Onsager's bound for 72 ions in a quartic trap

72 classical point ions move in three dimensions, each of charge q = 1. A pair at distance r has the energy qq′/r, and the trap gives each particle ρ⁴/4 + 4ρ²/2, where ρ is its distance from the centre. Enclose the lowest energy E₀.

Bounds are rounded outwards (lower ones down, upper ones up). Gaps come from the printed bounds.

Onsager's idea is to smear each charge over a ball of radius a. By Newton's theorem that can only lower the repulsions, and it adds the self-energy 3q²/(5a). The result is a charged fluid, whose energy is convex in its density, so it can't lie below the fluid's equilibrium.

Averaging over the ball takes ρ² to ρ² + (3/5)a² and ρ⁴ to ρ⁴ + 2a²ρ² + (3/7)a⁴. With a = 0.49 (the best in a scan by steps of 0.01), a ball in the well W = ρ⁴/4 + 3.7599ρ²/2 thus has the true trap energy plus 0.27700. In equilibrium Gauss's law puts the charge y = ρ²W′ = ρ⁵ + 3.7599ρ³ within ρ, so the fluid runs from ρ = 0 to R = 2.07458, where y = 72. Its energy ∫ (y/ρ + W) dy is the rise of 0.694444ρ⁹ + 6.0427ρ⁷ + 12.7232ρ⁵ between them, which is 1982.68 with the unrounded edges and coefficients. Correcting 72 trap energies, and removing 72 self-energies of 1.2245, gives E₀ ≥ 1874.57. These other radii do worse:
a | coefficient of ρ²/2 | outer edge | self-energy | lower bound
0.19 | 3.9639 | 2.062 | 3.1579 | 1772.9
0.29 | 3.9159 | 2.065 | 2.069 | 1842.4
0.39 | 3.8479 | 2.069 | 1.5385 | 1868.0
0.59 | 3.6519 | 2.081 | 1.0169 | 1869.9
0.69 | 3.5239 | 2.09 | 0.8696 | 1857.6
0.89 | 3.2079 | 2.11 | 0.6742 | 1816.6
In every row, the inner edge is 0.

The best of 300 numerical descents gives 1874.57 ≤ E₀ ≤ 1877.56. Its particles lie at these ρ:
fluid | crystal | 2a | median distance to the nearest particle
0.00–2.07 | 12 at 0.94–0.96, 60 at 1.73–1.78 | 0.98 | 0.80

Overlapping balls account for 10.0% of the gap (uncertified, from unrounded values): 202 pairs within 0.98, the closest at 0.78. The rest is the smeared crystal's energy above the fluid's. Relative to the correlation energy, 129.5, by which the crystal undercuts the 2007.05 of a fluid in the true trap, the gap is 2.3%.